Two qubits with YY coupling, and one mode with transverse coupling

With Pauli matrices X, Y, Z and an untruncated oscillator a, in units of a's quantum,
H = 0.5(Z₁ + Z₂) − 0.25Y₁Y₂ + a†a + 0.8X₂(a + a†).
Bound the ground energy E from below, by sums of squares and by constraints on the ground state's moments.

Bounds are rounded outwards (lower ones down, upper ones up). Gaps and percentages come from the printed numbers, unless stated otherwise.

H is real and commutes with Z₁Z₂(−1)^(a†a). A Ritz state with up to 10 quanta gives E ≤ −1.39934459, which is S ≈ 0.369 below the uncoupled level at −1.0308. Dropping the square A†A with A = 0.8X₂ + a leaves −0.64 + 0.5(Z₁ + Z₂) − 0.25Y₁Y₂, so E ≥ −1.6708, a gap of 0.74 S.

Any other squares A†A may be dropped too, if what remains acts on the qubits alone. Letting A combine a, a† and qubit operators of the same symmetry gives −1.4508, closing 81% of that gap. Further terms in A, the best pair first, with the runners-up in brackets:
Z₁Z₂a and Z₁Z₂a†: −1.4090, 96% closed (in their place, the pair with Z₂a would reach about −1.4092 and that with X₁X₂a −1.4474).

Pruned and rounded, such a certificate is H = R + Σ Qᵢⱼvᵢ†vⱼ, with Q positive semidefinite and given by its lower triangle:
v = (X₁, X₂, iY₁Z₂, iZ₁Y₂, a, a†, Z₁Z₂a, Z₁Z₂a†),
Q = [0.008; −0.024, 0.415; 0.005, −0.038, 0.008; −0.038, 0.28, −0.024, 0.415; 0.014, 0.329, −0.014, 0.071, 0.468; −0.014, 0.071, −0.014, 0.071, 0, 0.032; −0.014, 0.071, 0.014, 0.329, −0.031, 0, 0.468; −0.014, 0.071, −0.014, 0.071, 0, 0.031, 0, 0.032].
Expanding reproduces H's terms with oscillators, here up to adjoints:
X₂a: 0.329 + 0.071 + 0.329 + 0.071 = 0.8
a†a: 0.468 + 0.032 + 0.468 + 0.032 = 1
X₁a: 0.014 − 0.014 + 0.014 − 0.014 = 0
iY₁Z₂a: 0.014 − 0.014 + 0.014 − 0.014 = 0
iZ₁Y₂a: −0.071 + 0.071 − 0.071 + 0.071 = 0
Z₁Z₂a†a: −2·0.031 + 2·0.031 = 0
What remains is R = −0.91 + 0.5(Z₁ + Z₂) + 0.096X₁X₂ − 0.098Y₁Y₂ + 0.508Z₁Z₂, whose lowest eigenvalue gives E ≥ −1.421. This short version closes 92% of the first gap.

Allowing every A that is linear in the oscillator is the same as minimizing ⟨H⟩ over moments of degree 2 with all ⟨A†A⟩ ≥ 0, and gives −1.4084. An eigenstate also has ⟨[H, O]⟩ = 0, which that optimum violates. Of the most violated cases, these four gain most, with shares from unrounded bounds:
[H, iY₁X₂a†a] = 0.8i(Y₁a − Y₁a†) − 0.5Z₂a†a + X₁X₂a†a − Y₁Y₂a†a has the mean −0.050. Imposed alone, it closes 29% of what is left.
[H, X₁X₂a²] = −1.6X₁a − 2X₁X₂a² + i(X₁Y₂a² + Y₁X₂a²) has the mean 0.056. Imposed alone, it closes 14% of what is left.
[H, X₁a] = −0.8X₁X₂ − X₁a + iY₁a + 0.5iZ₁Y₂a has the mean −0.031. Imposed alone, it closes 13% of what is left.
[H, Z₁X₂a] = −0.8Z₁ − Z₁X₂a + iZ₁Y₂a has the mean −0.038. Imposed alone, it closes 12% of what is left.
A ground state has ⟨O†[H, O]⟩ ≥ 0 as well, since O cannot lower its energy. One case limits the fourth moment:
O = a²: ⟨1.6X₂a†²a + 2a†²a²⟩ ≤ 0.

In the table O runs over the products whose commutator fits the degree, and ⟨Oᵢ†[H, Oⱼ]⟩ is a positive matrix.
constraints | moments | lower bound | gap/S | time
degree 2: squares | 27 | −1.4084 | 0.025 | 10 ms
and [H, O] | 27 | −1.4019 | 0.0069 | 20 ms
and O†[H, O] | 27 | −1.39989 | 0.0015 | 60 ms
degree 4: squares alone | 65 | −1.4084 | 0.025 | 50 ms
and O†[H, O] for O = a² | 65 | −1.39957 | 6.1e-4 | 30 ms
and [H, O] | 65 | −1.399412 | 1.8e-4 | 40 ms
and O†[H, O] | 65 | −1.39934463* | 1.1e-7 | 0.1 s
*Proved, but the solver was too inaccurate to tell whether these constraints give more.
Squares of degree 4 alone gain nothing, as their quartic terms cannot cancel. The solver's residuals are bounded with the ground state's ‖aᵏψ‖ ≤ 0.8ᵏ, which follows from taking those powers for O. Maximizing ⟨H⟩ under the last row's constraints gives E ≤ −1.3993445 with no trial state.

With ⟨H⟩ held below the Ritz bound, the sixth row encloses these moments of the equal mixture of ground states:
moment | first row's optimum (uncertified) | proved
⟨Z₁⟩ | −0.985 | [−0.9841, −0.9838]
⟨Z₂⟩ | −0.630 | [−0.6371, −0.6365]
⟨Y₁Y₂⟩ | 0.158 | [0.1653, 0.1655]
⟨X₂a⟩ | −0.573 | [−0.5411, −0.5407]
⟨a²⟩ | 0.459 | [0.4326, 0.4329]
⟨a†a⟩ | 0.356 | [0.3177, 0.3181]